Charge transfer with five strictly correlated electrons on 9 sites of a simple cubic lattice

A finite lattice model has five electrons, at most two per site. The sites are A (0,0,0), B (0,1,0), C (3,0,0), D (4,0,0), E (3,0,1), F (4,0,1), G (3,0,2), H (4,0,2), J (4,1,2). The Coulomb pair energy 120/r is rounded to w = 120, 85, 69, 60, 54, 49, 40, 38, 36, 33, 32, 30, 29, 28, 27, 26 at squared distances r² = 1, 2, 3, 4, 5, 6, 9, 10, 11, 13, 14, 16, 17, 18, 20, 21. A pair on one site has w = 240. For 0 ≤ x ≤ 1 the mean occupations are ρ = A 1.25 − x, B 0.65, C 0.65, D 0.55, E 0.55, F 0.45, G 0.5, H 0.4, J x. A plan is a mixture of configurations (lists of occupied sites) with these means, and V(x) is the least mean repulsion of any plan.

The pair energies are
    A   B   C   D   E   F   G   H   J
A 240 120  40  30  38  29  33  27  26
B     240  38  29  36  28  32  26  27
C         240 120 120  85  60  54  49
D             240  85 120  54  60  54
E                 240 120 120  85  69
F                     240  85 120  85
G                         240 120  85
H                             240 120
J                                 240

Lower bounds. For a potential u on the sites, let c be the least of repulsion minus summed u over the 882 configurations. Averaging over a plan gives V(x) ≥ c + Σ u_i ρ_i(x), a line of slope u_J − u_A. Each u below is optimal at the stated x, and a configuration that attains c is in brackets.
1. At x = 0, u = (149, 25, 148, 100, 169, 94, 69, 28, 0) has c = 680 − 615 = 65 (AACDG) and Σuρ = 534.65 − 149x, so V ≥ 599.65 − 149x.
2. At x = 1, u = (3, 0, 225, 192, 268, 218, 189, 189, 163) has c = 551 − 772 = −221 (ACDGJ) and Σuρ = 671.2 + 160x, so V ≥ 450.2 + 160x.
3. Lines 1 and 2 cross at x ≈ 0.48, where u = (3, 0, 120, 75, 163, 101, 84, 53, 27) has c = 550 − 308 = 242 (ABCFG) and Σuρ = 321.3 + 24x, so V ≥ 563.3 + 24x.
4. Lines 1 and 3 cross at x ≈ 0.21, where u = (124, 0, 123, 77, 166, 103, 86, 55, 27) has c = 674 − 560 = 114 (AACFG) and Σuρ = 479.95 − 97x, so V ≥ 593.95 − 97x.
5. Lines 2 and 3 cross at x ≈ 0.83, where u = (3, 0, 120, 87, 163, 113, 84, 84, 58) has c = 536 − 337 = 199 (ABDEH) and Σuρ = 345.7 + 55x, so V ≥ 544.7 + 55x.
6. Lines 1 and 4 cross at x ≈ 0.11, where u = (124, 0, 123, 77, 166, 93, 86, 45, 17) has c = 674 − 550 = 124 (AACFG) and Σuρ = 471.45 − 107x, so V ≥ 595.45 − 107x.
7. Lines 3 and 4 cross at x ≈ 0.25, where u = (6, 0, 123, 77, 166, 103, 86, 55, 27) has c = 550 − 318 = 232 (ABCFG) and Σuρ = 332.45 + 21x, so V ≥ 564.45 + 21x.
8. Lines 3 and 7 cross at x ≈ 0.38, where u = (4, 0, 121, 75, 164, 101, 84, 53, 27) has c = 550 − 310 = 240 (ABCFG) and Σuρ = 323.75 + 23x, so V ≥ 563.75 + 23x.

Upper bounds. At both ends, and wherever the highest line changes, a plan attains it:
x = 0: 0.45 ABCFG + 0.2 AADEH + 0.1 ABCDE + 0.1 ABDEH + 0.1 ACDEH + 0.05 AADEG costs 0.45·550 + 0.2·660 + 0.1·656 + 0.1·536 + 0.1·659 + 0.05·701 = 599.65.
Lines 1 and 6, x = 4.2/42 = 0.1: 0.45 ABCFG + 0.2 ABDEH + 0.1 AADEH + 0.1 ACDEH + 0.1 ACDEJ + 0.05 AADEG costs 0.45·550 + 0.2·536 + 0.1·660 + 0.1·659 + 0.1·631 + 0.05·701 = 584.75.
Lines 6 and 4, x = 1.5/10 = 0.15: 0.45 ABCFG + 0.2 ABDEH + 0.1 AADEH + 0.1 ACDEH + 0.1 ACDEJ + 0.05 ADEGJ costs 0.45·550 + 0.2·536 + 0.1·660 + 0.1·659 + 0.1·631 + 0.05·594 = 579.4.
Lines 4 and 7, x = 29.5/118 = 0.25: 0.35 ABCFG + 0.3 ABDEH + 0.1 ACDEH + 0.1 ACDEJ + 0.1 ACFGJ + 0.05 ADEGJ costs 0.35·550 + 0.3·536 + 0.1·659 + 0.1·631 + 0.1·577 + 0.05·594 = 569.7.
Lines 7 and 8, x = 0.7/2 = 0.35: 0.3 ABDEH + 0.25 ABCFG + 0.2 ACFGJ + 0.1 ACDEJ + 0.1 BCDEH + 0.05 ADEGJ costs 0.3·536 + 0.25·550 + 0.2·577 + 0.1·631 + 0.1·653 + 0.05·594 = 571.8.
Lines 8 and 3, x = 0.45: 0.3 ABDEH + 0.3 ACFGJ + 0.15 ABCFG + 0.1 BCDEH + 0.1 BCDEJ + 0.05 ADEGJ costs 0.3·536 + 0.3·577 + 0.15·550 + 0.1·653 + 0.1·627 + 0.05·594 = 574.1.
Lines 3 and 5, x = 18.6/31 = 0.6: 0.35 ACFGJ + 0.3 ABDEH + 0.1 BCDEH + 0.1 BCDEJ + 0.1 BCFGJ + 0.05 BDEGJ costs 0.35·577 + 0.3·536 + 0.1·653 + 0.1·627 + 0.1·574 + 0.05·591 = 577.7.
Lines 5 and 2, x = 94.5/105 = 0.9: 0.4 BCFGJ + 0.3 ADEHJ + 0.1 BCDEH + 0.1 BCDEJ + 0.05 ACFGJ + 0.05 BDEGJ costs 0.4·574 + 0.3·594 + 0.1·653 + 0.1·627 + 0.05·577 + 0.05·591 = 594.2.
x = 1: 0.45 BCFGJ + 0.25 ADEHJ + 0.1 BCDEJ + 0.1 CDEHJ + 0.05 BDEGJ + 0.05 BDEHJ costs 0.45·574 + 0.25·594 + 0.1·627 + 0.1·816 + 0.05·591 + 0.05·591 = 610.2.
Mixing neighbouring plans attains it in between, so V is exact throughout. Its greatest sag below its end-to-end chord is 32.59, and relative to that the largest gap was 145% with 2 lines, 22% with 3 or 4, 1.2% with 5 or 6 and 0.20% with 7.

At a kink two potentials are optimal, so their difference stops a combination of counts n from fluctuating:
x | slope | in every optimal plan
0.1 | −149 → −107 | 21n(GHJ) + 12n(F) + 11n(E) + n(D) = 33, and also n(GHJ) = 1
0.15 | −107 → −97 | n(FHJ) = 1
0.25 | −97 → 21 | n(A) = 1
0.35 | 21 → 23 | n(BJ) = 1
0.45 | 23 → 24 | n(ACE) = 2
0.6 | 24 → 55 | 31n(HJ) + 12n(DF) = 43
0.9 | 55 → 160 | n(AB) = 1
For any bias b between −97 and 21, V(x) − bx is least at x = 0.25.